Two electrons in a prolate quantum dot

Two electrons in a trap with frequencies 1.2, 1.2 and 1 have the relative Hamiltonian H = p² + ¼[1.44(x² + y²) + z²] + λ/r on ℝ³, in oscillator units, with λ = 14. E₁ ≤ E₂ ≤ … are its triplet levels that are odd in z, with angular momentum 2 about that axis.

Bounds, including ρ, are rounded outwards (lower ones down, upper ones up). Gaps come from the printed numbers.

At λ = 0, the levels (i + ½) + 1.2(j + 1), with i odd and j = 2, 4, …, begin with 5.1 at (1, 2), 7.1 at (3, 2), 7.5 at (1, 4), 9.1 at (5, 2), 9.5 at (3, 4), 9.9 at (1, 6), 11.1 at (7, 2), 11.5 at (5, 4), 11.9 at (3, 6), 12.3 at (1, 8) and 13.1 at (9, 2). The tangent 14/r ≥ 21/3.47 − 7r²/3.47³ takes 0.67015 off each squared trap frequency, leaving modes 0.5743 and 0.8774. So E₁ ≥ 9.545 from 6.0519 + 1.5 × 0.5743 + 3 × 0.8774 and E₂ ≥ 10.694 from 6.0519 + 3.5 × 0.5743 + 3 × 0.8774.

Trial functions are rᵏ Y(l, m = 2) exp(−0.275r²), with θ the angle from the z axis and |l| ≤ k ≤ D. H sends rᵏ to [l(l + 1) − k(k + 1)]rᵏ⁻² + λrᵏ⁻¹ + (1.1k + 1.65)rᵏ + (0.0575 − 0.11 cos²θ)rᵏ⁺², and between l = 3, 5 and 7, cos²θ has diagonal 1/3, 17/39, 103/221 and couplings √(4/99) and √(96/1859).

Levels rise with λ, and if Eₙ₊₁ ≥ ρ, a state with mean η < ρ and variance σ² proves Eₙ ≥ η − σ²/(ρ − η). So start from E₁₁ ≥ 13.1, and raise λ while the Ritz value of E₁₀ (D = 28) stays under that.
λ | Ritz values just below η | η − σ²/(ρ − η) | from here on
2.5 | 10.70, 11.76, 12.16, 12.59 | 13.0530 − (2.9×10⁻²⁰)/(13.1 − 13.0530) | E₁₀ ≥ 13.052
4 | 10.67, 11.18, 12.15, 12.55 | 12.9941 − (6.9×10⁻¹⁹)/(13.052 − 12.9941) | E₉ ≥ 12.994
5.5 | 10.64, 11.09, 11.65, 12.52 | 12.9394 − (2.9×10⁻¹⁸)/(12.994 − 12.9394) | E₈ ≥ 12.939
7 | 9.85, 11.04, 11.51, 12.11 | 12.8953 − (3.3×10⁻¹⁸)/(12.939 − 12.8953) | E₇ ≥ 12.895
9.5 | 9.97, 10.64, 11.69, 12.20 | 12.8696 − (4.7×10⁻²²)/(12.895 − 12.8696) | E₆ ≥ 12.869
11.75 | 9.17, 10.60, 11.34, 12.27 | 12.805003 − (3.139×10⁻²¹)/(12.869 − 12.805003) | E₅ ≥ 12.805
13.75 | 9.79, 11.15, 11.93 | 12.76601 − (3.39×10⁻²⁰)/(12.805 − 12.76601) | E₄ ≥ 12.766

At λ = 14, take ρ = 12.766. On the lowest three Ritz vectors, each negative eigenvalue μ of H − ρ against (H − ρ)² gives one of Lehmann's lower bounds ρ + 1/μ, from E₃ down. E₁'s gap is relative to its Coulomb shift 4.76.
D | functions | E₃ | E₂ | E₁ | σ² for E₁ | gap | time
6 | 6 | [11.82, 12.06] | [11.15, 11.34] | [9.8607, 9.8656] | 0.012 | 0.10% | 6 ms
8 | 12 | [11.9985, 12.0084] | [11.213, 11.225] | [9.862317, 9.862418] | 0.00029 | 0.0021% | 9 ms
12 | 30 | [12.0069197, 12.0069227] | [11.2203048, 11.2203106] | [9.862364620, 9.862364636] | 4.4×10⁻⁸ | 3.4×10⁻⁷% | 20 ms
For E₁ alone, ρ = 10.694 would have served too. E₁'s trial state has weights 0.9581, 0.0412, 0.0007 in l = 3, 5, 7, and under 0.0001 in each other l.